Is the CCSD density matrix that of any state? H₃SiBr with Si–Br at 3.8 Å, (8e, 8o)

The model geometry is C3v, with these bond lengths in Å: Si–Br 2.22; each Si–H 1.49. Angle: H1–Si–H2 110°. From there Si–Br is set to 3.8 Å, the pieces moving rigidly. H is the Coulomb Hamiltonian of 8 electrons in the 8 natural orbitals of a ¹A′ CASSCF/cc-pVDZ solution, with 22 inner orbitals (16 a′, 6 a″) kept full. This finite model is defined by its integrals in double precision, and its lower bounds say nothing about the continuum.

Orbitals (Cs labels; main atomic weights):
1 (a′): σ(Si–H); Si 3s 51%, H 1s 45%
2 (a′): σ(Si–H1); Si 3p 41%, H1 1s 38%
3 (a″): σ(Si–H2, Si–H3); H2/H3 1s 57%, Si 3p 41%
4 (a′): σ(Si–Br); Br 4p 61%, Si 3p 31%
5 (a′): σ*(Si–Br); Si 3p 47%, Br 4p 39%
6 (a′): σ*(Si–H); H 1s 48%, Si 3s 33%
7 (a′): σ*(Si–H1); Si 3p 54%, H1 1s 27%
8 (a″): σ*(Si–H2, Si–H3); Si 3p 54%, H2/H3 1s 41%

The determinant Φ with occupations |22220000⟩ lies at −2862.9399 hartree. E is H's lowest singlet eigenvalue, in millihartree (mEh) from there, and −E will be called the correlation energy. Which positivity conditions do the CCSD moments break, and does that take the CCSD energy below E?

Energy bounds are rounded outwards (lower ones down, upper ones up), and the Hartree–Fock, MP2, CCSD and CCSD(T) energies towards E. The bounds' gaps, and the percentages that follow, come from the printed numbers.

⟨H⟩ is linear in the one- and two-electron density matrices (the moments), so its minimum under conditions that every state obeys is a lower bound, here certified in interval arithmetic. The minimizing moments are called the optimum. With annihilators a, occupations n = a†a and their total N, ⟨B†B⟩ ≥ 0 for any linear combination B of monomials aa (D), a†a† (Q) or a†a (G). For aaa (T1) or a†aa (T2), the three-electron terms cancel in ⟨B†B + BB†⟩ ≥ 0. The moments are spin-invariant, and obey the sum rules ⟨X(N − 8)⟩ = ⟨XS_z⟩ = 0 for X = 1 or a†a.

Full CI (924 ¹A′ functions) gives a state Ψ with the leading weights |22220000⟩ 0.784, |22202000⟩ 0.182, |11220110⟩ 0.0028, |12120101⟩ 0.0028, |20220020⟩ 0.0025, |22020002⟩ 0.0025. Ψ proves E ≤ −108.190 and is numerically exact, so a lower bound's gap to that is its own slack. MP2, CCSD (iterated from the CISD amplitudes) and CCSD(T) are floating-point values for the same H, on the restricted Hartree–Fock solution that Φ relaxes to. Its HOMO–LUMO gap is 0.26 hartree. In mEh from Φ, it lies at −9.091, MP2 at −64.573, CCSD at −106.727 and CCSD(T) at −108.164.

The CCSD moments are symmetrized matrix elements between its left (Λ) and right states. They obey the sum rules and give its energy, but since the two states differ, squares need not be positive. Like the optima, they are uncertified. In this selection, n with no arrow counts both spins, and S is an orbital's spin.
rounded mean of | Ψ | CCSD | DQG+T1+T2 | DQG
n₁ | 1.985 | 1.985 | 1.985 | 1.975
n₂, n₃ | 1.974 | 1.975 | 1.974 | 1.971
n₄ | 1.622 | 1.635 | 1.622 | 1.624
n₅ | 0.381 | 0.368 | 0.381 | 0.381
n₆ | 0.026 | 0.025 | 0.026 | 0.030
n₇, n₈ | 0.019 | 0.018 | 0.019 | 0.024
a†₅↑a†₅↓a₄↓a₄↑ | −0.388 | −0.384 | −0.388 | −0.388
a†₇↑a†₇↓a₂↓a₂↑ | −0.056 | −0.056 | −0.056 | −0.064
a†₆↑a†₆↓a₂↓a₂↑ | −0.045 | −0.045 | −0.045 | −0.055
S₆·S₇ | −0.005 | −0.005 | −0.005 | −0.001

An eigenvalue is the least value of a condition's mean square over B with coefficients of norm 1. For the CCSD moments:
condition | eigenvalue | its operator B
D | −0.00041 | 0.57 a₆↓a₅↑ − 0.57 a₆↑a₅↓ − 0.29 a₆↓a₆↑ − 0.27 a₅↓a₅↑ − 0.23 a₇↓a₇↑ + …
Q | −0.00019 | 0.52 a†₂↑a†₄↓ − 0.52 a†₂↓a†₄↑ + 0.35 a†₁↑a†₂↓ − 0.35 a†₁↓a†₂↑ − 0.32 a†₂↑a†₂↓ + …
G | −0.00055 | 0.36 a†₄↑a₆↑ + 0.36 a†₄↓a₆↓ − 0.33 a†₄↑a₅↑ − 0.33 a†₄↓a₅↓ + 0.28 a†₂↑a₇↑ + …
T1 | −0.00006 | 0.48 a₅↑a₄↓a₄↑ − 0.32 a₅↓a₅↑a₄↑ − 0.31 a₆↑a₅↑a₄↓ − 0.27 a₆↑a₄↓a₄↑ + 0.22 a₇↑a₄↓a₂↑ + …
T2 | −0.0019 | 0.48 a†₄↓a₅↓a₅↑ − 0.44 n₅↑a₄↑ − 0.43 n₅↓a₄↑ + 0.37 n₄↓a₄↑ − 0.18 n₆↓a₄↑ + …

CCSD violates D, for example on orbitals 5 [σ*(Si–Br)] and 6 [σ*(Si–H)]. For B = a₆↑a₅↑, B†B = n₅↑n₆↑ has the mean 0.00241 in Ψ, but −0.00008 in CCSD.

CCSD violates Q, for example on orbitals 2 [σ(Si–H1)] and 4 [σ(Si–Br)]. For B = a†₂↑a†₄↑, B†B = (1−n₂↑)(1−n₄↑) = 1 − n₂↑ − n₄↑ + n₂↑n₄↑ has the mean 0.00227 in Ψ, but −0.00006 in CCSD.

CCSD violates G, for example on orbitals 2 [σ(Si–H1)], 4 [σ(Si–Br)], 5 [σ*(Si–Br)], 6 [σ*(Si–H)] and 7 [σ*(Si–H1)]. Take B₁ = a†₇↑a₄↓, B₂ = a†₂↑a₆↓ and B₃ = a†₂↑a₅↓.
rounded mean of | Ψ | CCSD
B₁†B₁ = n₄↓(1−n₇↑) = n₄↓ − n₄↓n₇↑ | 0.80354 | 0.80857
B₂†B₂ = (1−n₂↑)n₆↓ = n₆↓ − n₂↑n₆↓ | 0.00475 | 0.00454
B₃†B₃ = (1−n₂↑)n₅↓ = n₅↓ − n₂↑n₅↓ | 0.00316 | 0.00079
B₁†B₂ = a†₄↓a₇↑a†₂↑a₆↓ = a†₂↑a†₄↓a₇↑a₆↓ | −0.00524 | −0.00505
B₁†B₃ = a†₄↓a₇↑a†₂↑a₅↓ = a†₂↑a†₄↓a₇↑a₅↓ | 0.00854 | 0.00752
B₂†B₃ = (1 − n₂↑)a†₆↓a₅↓ | 0.00168 | 0.00184
For B = B₁ + 24B₂ − 57B₃, the last column gives ⟨B†B⟩ = 0.80857 + 576×0.00454 + 3249×0.00079 − 48×0.00505 − 114×0.00752 − 2736×0.00184 = −0.14360, against 7.98482 in Ψ.

The lower bounds L are:
conditions | L | gap over −E | seconds
DQ | −190.976 | 77% | 0.2
DQG | −119.601 | 11% | 0.2
DQG+T1 | −110.908 | 2.5% | 0.5
DQG+T1+T2 | −108.348 | 0.15% | 4.0
Each comes with an identity ⟨H⟩ − L = a sum of squares, which holds for any moments that obey the sum rules. Split by condition, the certificates found give, in mEh:
certificate | moments | D | Q | G | T1 | T2 | rounding | ⟨H⟩ − L
DQ | Ψ | 43.882 | 38.903 | – | – | – | 0.001 | 82.786
DQ | CCSD | 44.605 | 39.644 | – | – | – | 0.000 | 84.249
DQG | Ψ | 2.181 | 1.960 | 7.268 | – | – | 0.002 | 11.411
DQG | CCSD | 2.201 | 2.180 | 8.493 | – | – | 0.000 | 12.874
DQG+T1 | Ψ | 0.096 | 0.213 | 0.567 | 1.840 | – | 0.002 | 2.718
DQG+T1 | CCSD | 0.261 | 0.328 | 1.496 | 2.096 | – | 0.000 | 4.181
DQG+T1+T2 | Ψ | 0.003 | 0.010 | 0.014 | 0.003 | 0.127 | 0.001 | 0.158
DQG+T1+T2 | CCSD | 0.023 | 0.171 | 0.137 | 0.012 | 1.278 | 0.000 | 1.621

CCSD is at least 1.463 mEh above E (about 1.4% of −E), although no state has its moments. CCSD(T) is at least 0.026 mEh above E (about 0.024% of −E). MP2 is at least 43.617 mEh above E (about 40% of −E).